²³Na in the p1/2–s1/2–d5/2 shell model with a Gaussian force

²³Na is modelled as five protons and six neutrons outside an inert ¹²C core, in the finite basis of the orbits 0p1/2, 1s1/2 and 0d5/2 at ε = 0, 3.1 and 3.9 MeV. They interact only through the force v exp(−r₁₂²/b²), for oscillator orbitals of length b, with v = −36, −24, 12 and 60 MeV in triplet-even, singlet-even, triplet-odd and singlet-odd states. Bound the ground-state energy E, the lowest of 6,338 levels.

Bounds are rounded outwards (lower ones down, upper ones up). Gaps come from the printed numbers, and each set of other percentages is rounded to sum to 100%, counting any unlisted rest.

Diagonal elements of the interaction V, in MeV:
p1/2–p1/2, J = 0, 1: −0.86, −2.22
p1/2–s1/2, J = 0, 1: −3.46, −0.91 (T = 0) and 0.84, −0.21 (T = 1)
p1/2–d5/2, J = 2, 3: −2.51, −2.14 (T = 0) and 0.61, −0.91 (T = 1)
s1/2–s1/2, J = 0, 1: −1.95, −2.93
s1/2–d5/2, J = 2, 3: 0.56, −2.78 (T = 0) and −0.89, 0.56 (T = 1)
d5/2–d5/2, J = 0…5: −1.64, 0.65, −0.30, −0.67, −0.03, −2.82
Between J = 0 pairs in p1/2, s1/2, d5/2, V ≈ [−0.86, −0.31, −1.58; −0.31, −1.95, −0.64; −1.58, −0.64, −1.64].

Average over all determinants of protons (p1/2)² (s1/2)² (d5/2)¹, neutrons (p1/2)² (s1/2)² (d5/2)². Pair counts times means of the unrounded V, isospin 0 then 1, are 3·(−2.224) + 3·(−0.855) for p1/2–p1/2, 4·(−1.547) + 12·0.053 for p1/2–s1/2, 3·(−2.295) + 9·(−0.278) for p1/2–d5/2, 3·(−2.930) + 3·(−1.953) for s1/2–s1/2, 3·(−1.390) + 9·(−0.046) for s1/2–d5/2 and (7/6)·(−1.608) + (11/6)·(−0.229) for d5/2–d5/2. With Σε = 24.1, this centroid gives E ≤ −21.60.

H is the sum over 55 pairs of V + (ε₁ + ε₂)/10, whose lowest eigenvalues, with their (J, T), are at least −3.372 (1⁺, 0), −3.155 (0⁻, 0), −2.763 (0⁺, 1) and −2.472 (3⁺, 0). So E ≥ 55·(−3.372) ≥ −185.46. By Sasaki's bound one pair state holds at most (11 − 1)/2 = 5 pairs, so filling the multiplets gives E ≥ 15·(−3.372) + 5·(−3.155) + 15·(−2.763) + 20·(−2.472) ≥ −157.24.

Minimizing ⟨H⟩ over two-body density matrices that obey necessary conditions gives a lower bound. Coupled to good angular momentum, the matrix has 30 entries, with ⟨T²⟩ ≥ 3/4. D, Q and G require ⟨O†O⟩ ≥ 0 for O = aa, a†a† and a†a, and T1 and T2 require ⟨O†O + OO†⟩ ≥ 0 for a†a†a† and a†a†a, in blocks labelled by the rank, parity and isospin of O. Where a row's optimum clearly violates a block not yet imposed, one is named.
conditions | blocks, largest size | E ≥ | gap | violated eigenvalue | time
D | 16, 3 | −162.58 | 2742% | G(1⁻, 0): −5.0 | 20 ms
DQ | 32, 3 | −98.66 | 1454% | G(1⁺, 0): −2.4 | 30 ms
DG | 36, 3 | −34.79 | 166% | Q(1⁺, 0): −0.19 | 30 ms
DQG | 52, 3 | −33.74 | 145% | T2(5/2⁺, 1/2): −0.18 | 40 ms
+T1 | 75, 8 | −32.21 | 114% | T2(3/2⁺, 1/2): −0.11 | 60 ms
+T2 | 102, 24 | −29.44 | 58% | – | 0.2 s
From above, Hartree–Fock (0.1 s) gives −24.21 and diagonalization in the better parity sector (3,188 states, 0.2 s) gives −26.56. So −29.44 ≤ E ≤ −26.56 MeV, with the lower bound from the +T2 row, whose own certificate isn't printed. Gaps to that upper bound are shares of 4.96 MeV, the trial state's gain below the centroid.

In the trial state, the DQG certificate's squares make up its gap of 7.18 MeV (G 84%, D 10%, Q 6%). Of its 20 G blocks, these matter most. Listed, from unrounded values, are the lowest eigenvalue at the DQ optimum, the MeV lost if the block is dropped, its squares' value in the trial state, and the main transitions in its leading square.
block | eigenvalue | loss | value | transitions
(1⁺, 1) | −0.95 | 6.8 | 2.15 | 44% d5/2→d5/2, 42% s1/2→s1/2, 14% p1/2→p1/2
(3⁺, 1) | −0.75 | 1.4 | 1.74 | 42% d5/2→s1/2, 39% d5/2→d5/2, 19% s1/2→d5/2
(1⁺, 0) | −2.42 | 1.3 | 0.35 | 54% p1/2→p1/2, 42% d5/2→d5/2, 4% s1/2→s1/2
(3⁺, 0) | −2.19 | 1.1 | 0.43 | 73% d5/2→d5/2, 20% d5/2→s1/2, 7% s1/2→d5/2
(3⁻, 0) | −1.95 | 0.86 | 0.57 | 81% d5/2→p1/2, 19% p1/2→d5/2
(0⁺, 1) | −0.25 | 0.57 | 0.38 | 69% p1/2→p1/2, 28% d5/2→d5/2
(0⁻, 1) | −0.29 | 0.13 | 0.06 | 81% s1/2→p1/2, 19% p1/2→s1/2
(2⁻, 1) | −0.41 | 0.088 | 0.26 | 90% d5/2→p1/2, 10% p1/2→d5/2

The orbits' occupations (uncertified), and the number of pairs in the fullest J = 0 isotriplet, with I the total spin:
optimum | p1/2 | s1/2 | d5/2 | pairs | ⟨I²⟩
DQ | 3.00 | 2.00 | 6.00 | 24.26 | −206.2
DQG | 3.51 | 2.47 | 5.02 | 3.53 | 6.1
+T1 | 3.58 | 3.00 | 4.41 | 3.53 | 2.5
+T2 | 3.71 | 3.30 | 3.99 | 3.06 | 1.6
Hartree–Fock | 4.00 | 3.56 | 3.44 | 3.00 | 21.4
diagonalization | 3.82 | 3.30 | 3.88 | 2.93 | 8.8

With ⟨H⟩ ≤ −26.56 added, the last rung proves that the lowest state has, on average, 2.75 to 4.00 nucleons in p1/2, 0.32 to 4.00 in s1/2 and 3.05 to 6.97 in d5/2.